Nine spin-polarized electrons on Haldane's sphere at 2l = 16 with V₁, V₃, V₅ and V₇ repulsion

N = 9 spin-polarized electrons share the 17 orbitals of one Landau level on a sphere, a finite shell with l = 8. That is the value 2l = (5/3) N + 1 of Jain's ν = 3/5 state. With n_m the number of pairs of angular momentum 2l − m (m odd), and Haldane's pseudopotentials V_m as coefficients,
H = n₁ + 0.6 n₃ + 0.4 n₅ + 0.2 n₇.
Bound the ground-state energy E.

Bounds are rounded outwards (lower ones down, upper ones up), and the certificate's constant down. Gaps come from the printed numbers.

The 8 numbers n_m ≥ 0 sum to 36. Spread evenly over the pair states they give 15.935, the mean energy of all 24,310 states. The occupations 11100000011111100 of the L_z orbitals give E ≤ 14.465. An unrestricted determinant (0.2 s) gives E ≤ 14.384. The best vector in 910 occupation states (50 ms) gives E ≤ 13.813. Gaps to the best upper bound are given as shares of the 2.122 gained below that mean.

Minimizing ⟨H⟩ over mean n_m, under conditions that every state obeys, bounds E from below. The rank-k density multipole has the square G_k = 9 + 2 Σ R_k(m) n_m ≥ 0, where the 6j symbol in R_k(m) = 17(−1)^m{8 8 16−m; 8 8 k} makes it a polynomial in x = (16 − m)(17 − m)/144 − 1: R₁ = x, R₂ = (144 x² + x − 48)/95. The eight holes form h_m = n_m − (1/17) w_m ≥ 0 pairs in a channel of w_m states, so n₁ ≥ 31/17, n₃ ≥ 27/17, n₅ ≥ 23/17 and so on.
With G₁ alone, the minimum 12.000 has n₃ = 20 and n₉ = 16, where R₁ ≈ 0.264, −0.611 and G₁ = 0. Dually, with rounded multipliers, every V_m ≥ 0.4190 + 0.6857 R₁, and Σ R_k n_m ≥ −4.5, so E ≥ 36·0.4190 − 4.5·0.6857 ≥ 11.998.
With G₁ and G₂ alone, the minimum 12.407 has n₁ ≈ 3.29, n₃ ≈ 15.19 and n₉ ≈ 17.52, where R₂ ≈ 0.175, −0.397, 0.054 and G₁ = G₂ = 0. Dually, again with rounded multipliers, every V_m ≥ 0.4604 + 0.7676 R₁ + 0.1587 R₂, so E ≥ 36·0.4604 − 4.5·0.9263 ≥ 12.406.
With G₁, …, G₄ alone, the minimum 12.597 has n₁ ≈ 2.10, n₃ ≈ 17.50, n₉ ≈ 15.09 and n₁₅ ≈ 1.31, where R₄ ≈ −0.456, 0.095, −0.420, 0.861 and G₁ = G₂ = G₄ = 0.
With G₁, …, G₈ alone, the minimum 13.073 has n₁ ≈ 1.31, n₃ ≈ 18.71, n₅ ≈ 1.04, n₇ ≈ 0.616, n₉ ≈ 7.47 and n₁₁ ≈ 6.85, where R₈ ≈ −0.095, −0.354, 0.319, −0.291, 0.156, 0.136 and G₁ = G₂ = G₃ = G₇ = G₈ = 0.
Each row gives the bound, and the multipole that its minimum violates most, both from unrounded n_m.
conditions | E ≥ | gap | worst multipole | time
G_k, k ≤ 1 | 12.000 | 85% | G₁₀ = −9.3 | <1 ms
G_k, k ≤ 2 | 12.407 | 66% | G₇ = −9.1 | <1 ms
G_k, k ≤ 3 | 12.407 | 66% | G₇ = −9.1 | <1 ms
G_k, k ≤ 4 | 12.597 | 57% | G₇ = −9.3 | <1 ms
G_k, k ≤ 5 | 12.597 | 57% | G₇ = −9.3 | <1 ms
G_k, k ≤ 6 | 12.597 | 57% | G₇ = −9.3 | <1 ms
G_k, k ≤ 8 | 13.073 | 35% | G₉ = −5.2 | 1 ms
G_k, k ≤ 10 | 13.134 | 32% | all ≥ 0 | 2 ms
all G_k, holes | 13.171 | 30% | all ≥ 0 | 3 ms

A rounded certificate for the full linear program subtracts
0.3773 G₁ + 0.0808 G₂ + 0.087 G₇ + 0.0101 G₈ + 0.0113 G₉ + 0.0206 h₅ + 0.1882 h₁₅
from H, leaving the constant −5.03742 and pair energies ≥ 0.50574. So E ≥ 36·0.50574 − 5.03742 ≥ 13.169. The best trial state's excess of 0.644 over that sits, by unrounded values, in G₇ (55%), G₂ (21%), h₅ (12%), h₁₅ (5%), G₈ (4%) and G₉ (3%). The unrounded certificate, which isn't printed, proves the stronger 13.171.

For cubic O, O†O + OO† has no three-body part, so it constrains the n_m too. Its positivity for O = a†a†a† (T1: 19 blocks up to 3×3, 30 ms) gives 13.624 (gap 8.9%). Adding O = a†a†a (T2: 23 blocks up to 8×8, 90 ms) gives 13.709 (gap 4.9%). In all, 13.709 ≤ E ≤ 13.813, with the lower bound from the run with T2, whose own certificate isn't printed.

The mean n_m at each optimum, and the structure factor from all the unrounded n_m (uncertified):
m | x | spread evenly | linear program | + T1, T2 | best trial
1 | 0.67 | 8.21 | 3.04 | 4.11 | 4.09
3 | 0.26 | 7.15 | 14.71 | 11.52 | 11.64
5 | −0.08 | 6.09 | 1.35 | 4.69 | 5.10
7 | −0.38 | 5.03 | 3.83 | 4.04 | 3.49
9 | −0.61 | 3.97 | 8.83 | 6.06 | 5.35
11 | −0.79 | 2.91 | 3.48 | 3.69 | 4.24
13 | −0.92 | 1.85 | 0.58 | 1.53 | 1.74
15 | −0.99 | 0.79 | 0.18 | 0.35 | 0.34
G_k/9 for k = 1, …, 12, linear program: 0, 0, 0.59, 0.11, 2.18, 1.65, 0, 0, 0, 0.11, 0.71, 1.05.
+ T1, T2: 0.00, 0.13, 0.52, 0.55, 1.61, 1.03, 0.38, 0.29, 0.24, 0.23, 0.51, 0.71.
Best trial: 0.00, 0.18, 0.38, 0.64, 1.68, 0.89, 0.45, 0.31, 0.20, 0.25, 0.45, 0.66.

With the same H and other fluxes:
2l | E ≥ | E ≤
14 | 15.861 | 16.002
15 | 14.730 | 14.908
16 | 13.709 | 13.813
17 | 12.782 | 13.029
The cusp E(15) + E(17) − 2E(16) lies between −0.114 and 0.519, which leaves its sign open.